Bounds on BHeH⁶⁺ (line, R = 0.6 bohr) carried over from other molecules

Two electrons move in the continuum around fixed nuclei: B, He and H lie on a line in that order, with spacing R, where R = 0.6. In atomic units Ĥ = h₁ + h₂ + 1/r₁₂, with h = −∇²/2 − 5/r_B − 2/r_He − 1/r_H. Energies omit the nuclear repulsion, 2/0.6 + 10/0.6 + 5/1.2 ≈ 24.167. The point group is C∞v, of whose rotations about the z axis only multiples of 45° are used to sort the states. How well do certified results for other charges and sizes bound the energy E of its lowest singlet and triplet, with no new integral?

Bounds are rounded outwards (lower ones down, upper ones up), with L/κ and its weighted sum rounded down. Percentages come from the printed numbers.

Let another molecule have the certified lower bound L, and fit on some of these centres when enlarged κ times. Scaling gives κT − ΣZ/r + 1/r₁₂ ≥ L/κ with its charges Z, where T is the kinetic energy. From a library of solved molecules of comparable charge and size, a linear program picks some, with weights w that use no more repulsion than Ĥ has (Σw ≤ 1), and leave a share t = 1 − Σwκ ≥ 0 of T. If charges totalling z are still missing, they and tT are bounded like a hydrogenic atom, which costs z²/t for singlets and 5z²/(8t) for triplets. Then E is at least Σ wL/κ less that cost. Each row names a molecule, its charges and the centres that it is put on, and κ is the first two centres' distance here over that in the molecule (rounded up if irrational).

singlets of diatomics | L | κ | Z at B | Z at He | Z at H | L/κ | w
LiHe³⁺ (3, 2) on B, He | −11.675 | 0.6/1 = 0.6 | 3 | 2 | 0 | −19.459 | 0.5
NLi⁸⁺ (7, 3) on B, He | −60.323 | 0.6/0.4 = 1.5 | 7 | 3 | 0 | −40.216 | 1/3
NC¹¹⁺ (7, 6) on B, H | −56.939 | 1.2/1 = 1.2 | 7 | 0 | 6 | −47.450 | 1/6
weighted sum |  | 1 | 5 | 2 | 1 | −31.0432 | 1

No charge is missing, so E ≥ −31.0432.

singlets of up to three centres | L | κ | Z at B | Z at He | Z at H | L/κ | w
BeLiHe⁷⁺ (4, 2, 3) on B, He, H | −23.196 | 0.6/0.8 = 0.75 | 4 | 2 | 3 | −30.928 | 2/17
BLiH⁷⁺ (5, 1, 3) on B, He, H | −32.404 | 0.6/0.5 = 1.2 | 5 | 1 | 3 | −27.004 | 1/51
CHeH⁷⁺ (6, 2, 1) on B, He, H | −42.674 | 0.6/0.5 = 1.2 | 6 | 2 | 1 | −35.562 | 10/17
LiHe³⁺ (3, 2) on B, He | −11.675 | 0.6/1 = 0.6 | 3 | 2 | 0 | −19.459 | 13/51
NLi⁸⁺ (7, 3) on B, He | −60.323 | 0.6/0.4 = 1.5 | 7 | 3 | 0 | −40.216 | 1/51
weighted sum |  | 1 | 5 | 2 | 1 | −30.8356 | 1

No charge is missing, so E ≥ −30.8356. From above, the library's best singlet trial function for this shape, that of CHeH⁷⁺ (6, 2, 1) on B, He, H, with κ = 1.2, has T ≤ 32.269, 1/r₁₂ ≤ 3.415 and Σ1/r ≥ 11.265 at B, 4.329 at He and 2.101 at H, so E ≤ 32.269/1.2² + (3.415 − 5·11.265 − 2·4.329 − 2.101)/1.2 ≤ −30.648.

triplets of diatomics | L | κ | Z at B | Z at He | Z at H | L/κ | w
LiHe³⁺ (3, 2) on B, He | −9.863 | 0.6/1 = 0.6 | 3 | 2 | 0 | −16.439 | 1/6
BeHe⁴⁺ (4, 2) on B, He | −15.046 | 0.6/0.8 = 0.75 | 4 | 2 | 0 | −20.062 | 4/15
BLi⁶⁺ (5, 3) on B, H | −21.731 | 1.2/1.5 = 0.8 | 5 | 0 | 3 | −27.164 | 1/3
BBe⁷⁺ (5, 4) on B, He | −32.201 | 0.6/0.6 = 1 | 5 | 4 | 0 | −32.201 | 1/30
OB¹¹⁺ (8, 5) on B, He | −74.244 | 0.6/0.3 = 2 | 8 | 5 | 0 | −37.122 | 0.2
weighted sum |  | 1 | 5 | 2 | 1 | −25.6422 | 1

No charge is missing, so E ≥ −25.6422.

triplets of up to three centres | L | κ | Z at B | Z at He | Z at H | L/κ | w
LiHe₂⁵⁺ (3, 2, 2) on B, He, H | −13.246 | 0.6/1 = 0.6 | 3 | 2 | 2 | −22.077 | 1/6
CHeH⁷⁺ (6, 2, 1) on B, He, H | −32.600 | 0.6/0.5 = 1.2 | 6 | 2 | 1 | −27.167 | 2/3
LiHe³⁺ (3, 2) on B, He | −9.863 | 0.6/1 = 0.6 | 3 | 2 | 0 | −16.439 | 1/6
weighted sum |  | 1 | 5 | 2 | 1 | −24.5307 | 1

No charge is missing, so E ≥ −24.5307. From above, the library's best triplet trial function for this shape, that of CHeH⁷⁺ (6, 2, 1) on B, He, H, with κ = 1.2, has T ≤ 25.912, 1/r₁₂ ≤ 1.501 and Σ1/r ≥ 7.824 at B, 5.030 at He and 3.001 at H, so E ≤ 25.912/1.2² + (1.501 − 5·7.824 − 2·5.030 − 3.001)/1.2 ≤ −24.238.

Solving this system directly shows the losses. In brackets is each bound's distance from the direct upper bound, relative to the ionization energy (the ion's ground energy, from a separate trial function, less this level's upper bound: −16.803 + 30.682 = 13.879 for ¹Σ⁺, −16.803 + 24.284 = 7.481 for ³Σ⁺):

spin | direct enclosure | direct, without electron repulsion | carried lower bounds | carried upper bound
singlet | [−30.6822299, −30.6822177] | −33.610 (21%) | −31.0432 (2.6%), −30.8356 (1.1%) | −30.648 (0.25%)
triplet | [−24.285002, −24.284863] | −25.600 (18%) | −25.6422 (18%), −24.5307 (3.3%) | −24.238 (0.63%)

The carried bounds alone put the triplet at least 6.1173 above the singlet.